Be³⁺ in a spherical cavity with a Robin wall: local-energy bounds

In atomic units, H = −½∇² − 4/r acts in the 3D continuum region r < 3, with ∂ψ/∂r = −ψ at r = 3. Bound E, the lowest level with ℓ = 2, from both sides. Levels are counted within that sector.

Bounds are rounded outwards (lower ones down, upper ones up). Gaps come from the printed numbers.

Put r = 3x and write the radial function as r² f(x). On 0 < x < 1,
  Hf = [−x f″ − 6f′ − 24f]/(18x).
The boundary condition is f′(1) = −5f(1). If f > 0 inside, E lies between the extremes of the local energy e = Hf/f (Barta). For e to stay finite, f needs f′(0) = −4f(0) (the cusp).

For f = a₀ + a₁x + a₂x² that means 4a₀ + a₁ = 0 and 5a₀ + 6a₁ + 7a₂ = 0, so f = 7 − 28x + 19x². It has a zero between 0 and 1/2, since f(1/2) = −9/4, and gives no bound.

Degree 5 allows:
  f = 55 − 220x + 407x² − 412x³ + 218x⁴ − 47x⁵,
  f′ = −220 + 814x − 1236x² + 872x³ − 235x⁴,
  f″ = 814 − 2472x + 2616x² − 940x³,
  18x·Hf = −418x + 120x² + 2040x³ − 2882x⁴ + 1128x⁵,
  e = (−209 + 60x + 1020x² − 1441x³ + 564x⁴)/(495 − 1980x + 3663x² − 3708x³ + 1962x⁴ − 423x⁵).
Expand both polynomials in x^j(1 − x)^(5 − j):
j | numerator | denominator | ratio
0 | −209 | 495 | −0.42
1 | −985 | 495 | −1.99
2 | −830 | 693 | −1.20
3 | −111 | 351 | −0.32
4 | −63 | 90 | −0.70
5 | −6 | 9 | −0.67
The denominators are positive, so f has no other zero and e is a weighted mean of the ratios. Rows 1 and 3, rounded outwards, prove −1.99 ≤ E ≤ −0.31. Subdivision sharpens that to −1.04 ≤ E ≤ −0.42, with e least near x = 0.46.

Degree 7 does better:
  f = 72 − 288x + 566x² − 716x³ + 623x⁴ − 363x⁵ + 127x⁶ − 20x⁷,
  f′ = −288 + 1132x − 2148x² + 2492x³ − 1815x⁴ + 762x⁵ − 140x⁶,
  f″ = 1132 − 4296x + 7476x² − 7260x³ + 3810x⁴ − 840x⁵,
  18x·Hf = −1012x + 3600x² − 5244x³ + 3198x⁴ + 330x⁵ − 1368x⁶ + 480x⁷,
  e = (−506 + 1800x − 2622x² + 1599x³ + 165x⁴ − 684x⁵ + 240x⁶)/(648 − 2592x + 5094x² − 6444x³ + 5607x⁴ − 3267x⁵ + 1143x⁶ − 180x⁷).
Expand both polynomials in x^j(1 − x)^(7 − j):
j | numerator | denominator | ratio
0 | −506 | 648 | −0.781
1 | −1742 | 1944 | −0.896
2 | −2448 | 3150 | −0.777
3 | −2221 | 2826 | −0.786
4 | −1369 | 1611 | −0.850
5 | −441 | 558 | −0.790
6 | −89 | 108 | −0.824
7 | −8 | 9 | −0.889
Rows 1 and 2, rounded outwards, prove −0.897 ≤ E ≤ −0.777.

The next level in the sector is Δ ≈ 1.56 higher. Polynomials fitted to flatten e about a numerical solution's energy, checked exactly, give:
degree | lower | upper | gap/Δ | seconds
4 | −1.5 | 0.0 | 0.96 | 0.007
6 | −0.854 | −0.786 | 0.044 | 0.01
8 | −0.8223 | −0.8209 | 9.0e-4 | 0.01
10 | −0.821608 | −0.821593 | 9.6e-6 | 0.02
13 | −0.8216004695 | −0.8216004603 | 5.9e-9 | 0.03

At E ≈ −0.8216 the eigenfunction's series begins 1 − 4x + 7.91x² − 10.4x³ + 10.2x⁴ − 7.95x⁵, and f/72 begins 1 − 4x + 7.86x² − 9.94x³ + 8.65x⁴ − 5.04x⁵. The printed f of degree 7 has ⟨r⟩ ≈ 2.020, against 2.026 for the eigenfunction (both uncertified). Its bounds are 0.077 Δ apart, while its mean energy is only 4.7e-5 Δ above E (from unrounded values).

The sector's lowest level of H + g/r is concave in g, with slope ⟨1/r⟩. Local-energy bounds put it above −0.76761 at g = 0.1, above −0.87604 at g = −0.1 and below −0.82160 at g = 0. The two chords give 0.5399 ≤ ⟨1/r⟩ ≤ 0.5444.